Rabi model: bounds on ⟨a†a⟩

A doublet (σz = ±1, σ₊ = σ₋† = |↑⟩⟨↓|) couples to an untruncated oscillator a. In units of a's quantum,
H = a†a + 0.25σz + 0.2(a + a†)(σ₊ + σ₋).
Enclose ⟨a†a⟩ in the lowest of the states that H connects to |0,↓⟩ (no quanta).

Bounds are rounded outwards (lower ones down, upper ones up), and pivots are rounded down. Widths come from the printed numbers.

aσ₊ annihilates |0,↓⟩, and a†σ₊ and a†σ₋ alternately generate |0,↓⟩, |1,↑⟩, |2,↓⟩, |3,↑⟩, |4,↓⟩, …. In this chain d(n) = ⟨n|H|n⟩ and β(n) = ⟨n−1|H|n⟩², counting sites from 0.
|2j,↓⟩: d(2j) = 2j − 0.25, β(2j) = 0.04(2j).
|2j+1,↑⟩: d(2j+1) = (2j+1) + 0.25 = 2j + 1.25, β(2j+1) = 0.04(2j+1).
Thus d = −0.25, 1.25, 1.75, 3.25, 3.75, 5.25, 5.75, 7.25, … and β = 0, 0.04, 0.08, 0.12, 0.16, 0.2, 0.24, 0.28, ….

The lowest state is a trial state for H + εa†a, whose lowest level therefore obeys E(ε) ≤ E(0) + ε⟨a†a⟩. So E(0) is needed from above, and E(±ε) from below. The state ψ = (50, −7, 1) has Σψ² = 2550 and Σdψ² = −625 + 61.25 + 1.75 = −562, and the links subtract 2(350√0.04 + 7√0.08) ≥ 143.95, so ⟨H⟩ ≤ (−562 − 143.95)/2550 ≤ −0.2768. Its own value of a†a, (49 + 2)/2550 ≈ 0.0200, is no bound.

For ε = 0.05, d(2j) = 2.1j − 0.25 and d(2j+1) = 2.1j + 1.3. For any weight q > 0, a link can lower the energy by at most qψ(n)² + (β/q)ψ(n−1)², by a completed square. So H ≥ diag R, with R(n) = d(n) − q(n) − β(n+1)/q(n+1) and q(0) = 0. The weights q(2j) = 0.8(2j) and q(2j+1) = 0.8(2j+1) give
R(2j) = 2.1j − 0.25 − 0.8(2j) − 0.05 = 0.5j − 0.3,
R(2j+1) = 2.1j + 1.3 − 0.8(2j+1) − 0.05 = 0.5j + 0.45.
Beyond site 3, R(n) ≥ R(4) = 0.7 ≥ x = −0.2762, so there the pivots of H − x, eliminated inwards by p(n) = d(n) − x − β(n+1)/p(n+1), are at least q(n). From q(4) = 3.2, rounding down:
p(3): 3.6762 − 0.16/3.2 → 3.6262
p(2): 2.1262 − 0.12/3.6262 → 2.0931
p(1): 1.5762 − 0.08/2.0931 → 1.5379
p(0): 0.0262 − 0.04/1.5379 → 0.0001
All are positive, so E(0.05) ≥ −0.2762.

For ε = −0.05, d(2j) = 1.9j − 0.25 and d(2j+1) = 1.9j + 1.2. The same q gives R(2j) = 0.3j − 0.3 and R(2j+1) = 0.3j + 0.35. Beyond site 3, R(n) ≥ R(4) = 0.3 ≥ x = −0.278, and from q(4) = 3.2:
p(3): 3.378 − 0.16/3.2 → 3.328
p(2): 1.928 − 0.12/3.328 → 1.8919
p(1): 1.478 − 0.08/1.8919 → 1.4357
p(0): 0.028 − 0.04/1.4357 → 0.0001
So E(−0.05) ≥ −0.278.

Hence ⟨a†a⟩ ≥ (−0.2762 + 0.2768)/0.05 = 0.012 and ⟨a†a⟩ ≤ (−0.2768 + 0.278)/0.05 = 0.024. With more digits in the energies, and ⟨a†a⟩ ≈ 0.0185 as the scale:
last site kept | ε | lower | upper | width/⟨a†a⟩
1 | ±0.1 | 0.008 | 0.028 | 1.1
1 | ±0.01 | −0.07 | 0.11 | 9.7
1 | ±0.001 | −0.86 | 0.89 | 95
3 | ±0.1 | 0.0172 | 0.0200 | 0.15
3 | ±0.01 | 0.01834 | 0.01865 | 0.017
3 | ±0.001 | 0.01830 | 0.01869 | 0.021
5 | ±0.1 | 0.0172 | 0.0200 | 0.15
5 | ±0.01 | 0.01836 | 0.01863 | 0.015
5 | ±0.001 | 0.018481 | 0.018508 | 0.0015

The curvature −E″(0) ≈ 0.026 adds about 0.026|ε| to the width at small ε, while errors in the energies are divided by |ε|. From the row with last site 5 and ε = ±0.001, 0.018481 ≤ ⟨a†a⟩ ≤ 0.018508.